A Landau-level droplet of ten bosons at L = 41 with Gaussian repulsion: bounds from smaller clusters

Ten bosons in the plane are restricted to one Landau level, with orbitals of angular momentum 0, 1, 2, … and total angular momentum L = 41, which leaves 19,466 states. A pair of relative angular momentum m (even) has the energy V_m = (9/10)^m, as for a Gaussian potential in the lowest level. Bound the least interaction energy E.

Bounds are rounded outwards (lower ones down, upper ones up), the certificate's constant down, and the first term of each S(x) up. Gaps come from the printed numbers.

The energy is Σ V_m n_m, where n_m ≥ 0 is the mean number of pairs with that m, so conditions on the n_m bound it from below. The m of the 45 pairs sum to 10/2 times the part of L that isn't in the centre of mass, so Σ m n_m ≤ 10·41/2 = 205, a mean m ≤ 41/9. The optimum, on the convex hull of V_m, is n₄ = 32.5 and n₆ = 12.5, with V₄ = 0.6561 and V₆ ≈ 0.5314, so E ≥ 32.5·0.6561 + 12.5·0.5314 → 27.96.

The guiding-centre structure factor at wave number √x is a mean square. Averaged over directions, that says S(x) = 5 exp(x/2) + Σ n_m L_m(x) ≥ 0, with Laguerre's L_m. With the first term rounded up, that optimum has S(0.7) ≈ 7.1 + 32.5·(−0.549) + 12.5·(−0.527) ≈ −17.3. Imposing it at 19 points up to x = 5 gives 29.09, at n₀ ≈ 10.98, n₄ ≈ 3.51, n₆ ≈ 26.55 and n₈ ≈ 3.96 (rounded afterwards). The rounded certificate is V_m ≥ 0.9151 − 0.056 m + 0.082 L_m(0.6) + 0.0019 L_m(4) for m = 0, 2, …, 40, so E ≥ 45·0.9151 − 0.056·205 − 0.082·6.75 − 0.0019·36.95 ≥ 29.07. The unrounded certificate, which isn't printed, proves the stronger 29.09.

Clusters give another bound. Let e_k(M) be the least energy of k particles with angular momentum M. Any k of the ten have the same energy per pair as the whole, and a mean internal M ≤ 41(k − 1)/9, so the lower convex hull of e_k over all M ≤ 41 bounds that energy. Only M near the mean are listed, but the hull also takes in the others, bounded by diagonalization or by the hull for k − 1.
k = 3, mean M ≤ 82/9: for M = 5 to 14, e₃ ≥ 2.3484, 2.2052, 2.1562, 2.0283, 1.8906, 1.8745, 1.7533, 1.6209, 1.6209, 1.5152. The hull rests on M = 9 and 12, so E ≥ (45/3)·[(26/27)·1.8906 + (1/27)·1.6209] ≥ 28.20.
k = 4, mean M ≤ 41/3: for M = 9 to 18, e₄ ≥ 4.4695, 4.3241, 4.1853, 4.032, 3.9438, 3.8177, 3.6907, 3.5473, 3.4957, 3.3779. The hull rests on M = 12 and 16, so E ≥ (45/6)·[(7/12)·4.032 + (5/12)·3.5473] ≥ 28.72.
k = 5, mean M ≤ 164/9: for M = 14 to 23, e₅ ≥ 7.1158, 6.927, 6.7989, 6.6396, 6.4777, 6.3434, 6.1737, 6.0703, 5.9339, 5.792. The hull rests on M = 15 and 20, so E ≥ (45/10)·[(16/45)·6.927 + (29/45)·6.1737] ≥ 28.98.

From above, the best single configuration, in the orbitals 2³ 5⁷ (exponents are occupations), has n₀, n₂, …, n₁₄ ≈ 13.18, 3.95, 8.51, 11.32, 2.87, 5.17, 0, 0 and, from all its unrounded n_m, E ≤ 31.02. Diagonalization gives 9.09, 5.39, 9.90, 10.50, 6.07, 2.89, 1.02, 0.13 and E ≤ 29.48.
bound | largest matrix | E ≥ | gap/29.48 | time
pairs | 1 | 27.96 | 5.2% | –
pairs and S(x) | 1 | 29.09 | 1.3% | 10 ms
k = 3 | 24 | 28.20 | 4.3% | 10 ms
k = 4 | 150 | 28.72 | 2.6% | 50 ms
k = 5 | 918 | 28.98 | 1.7% | 1 s

For L = 38 to 43, the best of these methods, rerun at each L, put E in [29.95, 30.29], [29.66, 30.03], [29.37, 29.67], [29.09, 29.48], [28.81, 29.21], [28.53, 28.90].